Bound states of a waveguide link with two leads

· A ·
B C D
↓ · ↓

A to D are unit squares. Each arrow continues its row or column to infinity. With hard walls, bound the eigenvalues λₙ of −∇² below the continuum.

Bounds are rounded outwards (lower ones down, upper ones up). Gaps and binding energies come from the printed numbers.

The leads are 1 wide, so the continuum's edge is π² = 9.869604. Cutting off the leads and separating these pieces, with Neumann conditions on all sides that aren't entirely wall, can only lower any level that lies below the edge:

piece | size | hard on | levels/π²
A | 1×1 | left, right, top | too high: 1 + (1/2)² = 5/4
BCD | 3×1 | left, right | (1/3)² + 0 = 1/9; (2/3)² + 0 = 4/9; too high: 1 + 0 = 1

With two values below 1, at most two levels lie there. Hard walls around BCD give 10/9, too high to show binding.

Cut each lead off. A hard wall at the cut raises the levels. A Robin wall with the coefficient κ = √(t − ε), where t is that lead's threshold, can only lower any level that lies below the energy ε. With ε at the edge, finite elements (Lehmann–Goerisch from below, Ritz from above) bracket the count:

lead kept, in widths | Robin levels ≥ | hard levels ≤ | count | time
0 | 6.786, 8.762, 11.72 | 8.166, 13.93 | 1 to 2 | 0.2 s
1/2 | 7.363, 9.332, 11.03 | 7.601, 10.79 | 1 to 2 | 0.3 s
3/2 | 7.469, 9.525, 10.35 | 7.482, 9.831, 11.39 | 2 | 0.3 s

Putting ε at each level gives the lower bounds below, and trial tails that decay at the rate κ give the upper ones. Binding is the edge minus the upper bound.

n | κ | lower | upper | binding/edge | gap/binding
1 | 1.547 | 7.47555 | 7.47572 | 24.3% | 0.0071%
2 | 0.4964 | 9.62282 | 9.62309 | 2.50% | 0.11%

So exactly two levels lie below the edge. The maps give the trial probabilities in percent (uncertified), with the sign of ψ, or ± where both signs matter.

n = 1, with 6% in the leads:
 ·  9  ·
16 53 16

n = 2, with 53% in the leads:
  ·  <1   ·
+21  ±5 −21